The equation of state of the spinless t–V model on the chain of linked squares

Spinless fermions move on an infinite one-dimensional lattice with sites A, B, C and D in each cell. Each cell's bonds, with the far end's cell offset in brackets, are of two types:
  α (in squares): A–B, A–C, B–D, C–D
  β (links): D–A(1)
Coordination numbers are 3 for A and D, and 2 for B and C.

  H = Σ_bonds [−t T_ij + V n_i n_j],

with T_ij = c†_i c_j + h.c. and n_i = c†_i c_i. Here t = 1 and V = −1. Let e(n) be the ground-state energy per site at n fermions per site. What do bounds on it prove about the chemical potential, the charge gap at n = 1/4 and phase separation?

Bounds are rounded outwards (lower ones down, upper ones up), and the lines' intercepts down; a tiny safety margin can shift even round values. Percentages come from the printed numbers.

Lower bounds come from Anderson's argument. In a symmetry-averaged state equivalent terms have equal means, so one cell of H − μ Σ n_i has the same mean as any cluster operator h with the same total coefficient for each type of term. That mean is at least the lowest level of h over all particle numbers. The equivalent sites are A ~ D and B ~ C. The coefficients are optimized on the sites D0 A1 B1 C1 D1 A2, and then on A0 B0 C0 D0 A1 B1 C1 D1 A2 B2 C2 D2 A3, in 2 s a point. Sites are named by position, so B1 is site B of cell 1. Upper bounds are from matrix-product states of bond dimension up to 56. The gap between the two is given relative to the energy that the upper bound gains over uncorrelated sites, filled at random.

At n = 1/4, with sites numbered from 1 as listed, the coefficients on six sites, at μ = −1.76, round to
  h = −4(T_23 + T_24 + T_35 + T_45)/4 − (T_12 + T_56)/2 − 4(n_2 n_3 + n_2 n_4 + n_3 n_5 + n_4 n_5)/4 − (n_1 n_2 + n_5 n_6)/2 + 0.68(n_1 + n_6)/2 + 2.84(n_2 + n_5)/2 + 3.52(n_3 + n_4)/2.
With 0, 1, 2, … fermions the lowest levels are about 0.00, −0.571, −0.573, −0.36, 0.33, 0.59, 2.04. The proved minimum gives e ≥ [−0.5726 − 1.76]/4 ≥ −0.5832. A separate certificate, not shown, has less rounded coefficients, and its own minimum over all particle numbers gives −0.5830.

The table's other lower bounds, including all those on 13 sites, come from separate certificates that are not shown. Unless stated otherwise, what follows uses the better lower bound in each row. Each certificate holds at every density, as a line of slope μ below e(n).
n | lower bound, 6 sites | lower bound, 13 sites | upper bound | uncorrelated sites | gap | the better bound's line
1/8 | −0.3203 | −0.3118 | −0.3089 | −0.0195 | 1.0% | −0.0177 − 2.353n
1/4 | −0.5830 | −0.5711 | −0.5671 | −0.0781 | 0.82% | −0.1484 − 1.691n
3/8 | −0.7584 | −0.7418 | −0.7326 | −0.1758 | 1.7% | −0.2963 − 1.188n
1/2 | −0.9060 | −0.8902 | −0.8805 | −0.3125 | 1.7% | −0.2962 − 1.188n
7/12 | −1.0044 | −0.9892 | −0.9819 | −0.4253 | 1.3% | −0.2962 − 1.188n
5/8 | −1.0534 | −1.0387 | −1.0327 | −0.4883 | 1.1% | −0.2969 − 1.187n
3/4 | −1.1954 | −1.1861 | −1.1842 | −0.7031 | 0.39% | −0.4646 − 0.962n
5/6 | −1.2501 | −1.2308 | −1.2268 | −0.8681 | 1.1% | −0.8842 − 0.416n
7/8 | −1.2501 | −1.2421 | −1.2395 | −0.9570 | 0.92% | −1.0663 − 0.201n
Exactly, e(0) = 0 and e(1) = −1.25.

Since e is convex, its slopes on either side of n lie between those of any chords to a lower and a higher density. The best chords give:
  n = 1/8: μ ≥ (−0.3118 − 0)/0.125 ≥ −2.50 and μ ≤ (−0.5671 + 0.3118)/0.125 ≤ −2.04
  n = 1/4: μ ≥ (−0.5711 + 0.3089)/0.125 ≥ −2.10 and μ ≤ (−0.7326 + 0.5711)/0.125 ≤ −1.29
  n = 3/8: μ ≥ (−0.7418 + 0.5671)/0.125 ≥ −1.40 and μ ≤ (−1.1842 + 0.7418)/0.375 ≤ −1.17
  n = 1/2: μ ≥ (−0.8902 + 0.7326)/0.125 ≥ −1.27 and μ ≤ (−1.1842 + 0.8902)/0.25 ≤ −1.17
  n = 7/12: μ ≥ (−0.9892 + 0.7326)/(5/24) ≥ −1.24 and μ ≤ (−1.1842 + 0.9892)/(1/6) ≤ −1.17
  n = 5/8: μ ≥ (−1.0387 + 0.7326)/0.25 ≥ −1.23 and μ ≤ (−1.1842 + 1.0387)/0.125 ≤ −1.16
  n = 3/4: μ ≥ (−1.1861 + 0.7326)/0.375 ≥ −1.21 and μ ≤ (−1.2268 + 1.1861)/(1/12) ≤ −0.48
  n = 5/6: μ ≥ (−1.2308 + 1.1842)/(1/12) ≥ −0.56 and μ ≤ (−1.2395 + 1.2308)/(1/24) ≤ −0.20
  n = 7/8: μ ≥ (−1.2421 + 1.2268)/(1/24) ≥ −0.37 and μ ≤ (−1.25 + 1.2421)/0.125 ≤ −0.06
The charge gap at n = 1/4, the jump of the slope, is at most −1.29 + 2.10 = 0.81. Chords cannot show that it is positive.

If two densities coexist, e is linear between them. That rules out these pairs, and any that enclose them:
  0 and 1/4: mixed with weights 1/2 and 1/2, they have energy at least −0.2856, but e(1/8) ≤ −0.3089;
  1/8 and 3/8: mixed with weights 1/2 and 1/2, they have energy at least −0.5268, but e(1/4) ≤ −0.5671;
  1/4 and 1/2: mixed with weights 1/2 and 1/2, they have energy at least −0.7307, but e(3/8) ≤ −0.7326;
  5/8 and 5/6: mixed with weights 2/5 and 3/5, they have energy at least −1.1540, but e(3/4) ≤ −1.1842;
  3/4 and 7/8: mixed with weights 1/3 and 2/3, they have energy at least −1.2235, but e(5/6) ≤ −1.2268;
  5/6 and 1: mixed with weights 3/4 and 1/4, they have energy at least −1.2356, but e(7/8) ≤ −1.2395.

At a given μ the density minimizes e − μn. A line a + sn and a trial value Φ of e − μn then require a + (s − μ)n ≤ Φ.
  At μ = −1.9 the state with n = 1/4 reaches −0.0921, so n ≥ (−0.0921 + 0.0177)/(−2.353 + 1.9) ≥ 0.16 and n ≤ (−0.0921 + 0.1484)/(−1.691 + 1.9) ≤ 0.27.
  At μ = −1.5 the state with n = 1/4 reaches −0.1921, so n ≥ (−0.1921 + 0.1484)/(−1.691 + 1.5) ≥ 0.22 and n ≤ (−0.1921 + 0.2962)/(−1.188 + 1.5) ≤ 0.34.
  At μ = −1.1 the state with n = 3/4 reaches −0.3592, so n ≥ (−0.3592 + 0.2969)/(−1.187 + 1.1) ≥ 0.71 and n ≤ (−0.3592 + 0.4646)/(−0.962 + 1.1) ≤ 0.77.
  At μ = −0.6 the state with n = 3/4 reaches −0.7342, so n ≥ (−0.7342 + 0.2969)/(−1.187 + 0.6) ≥ 0.74 and n ≤ (−0.7342 + 0.8842)/(−0.416 + 0.6) ≤ 0.82.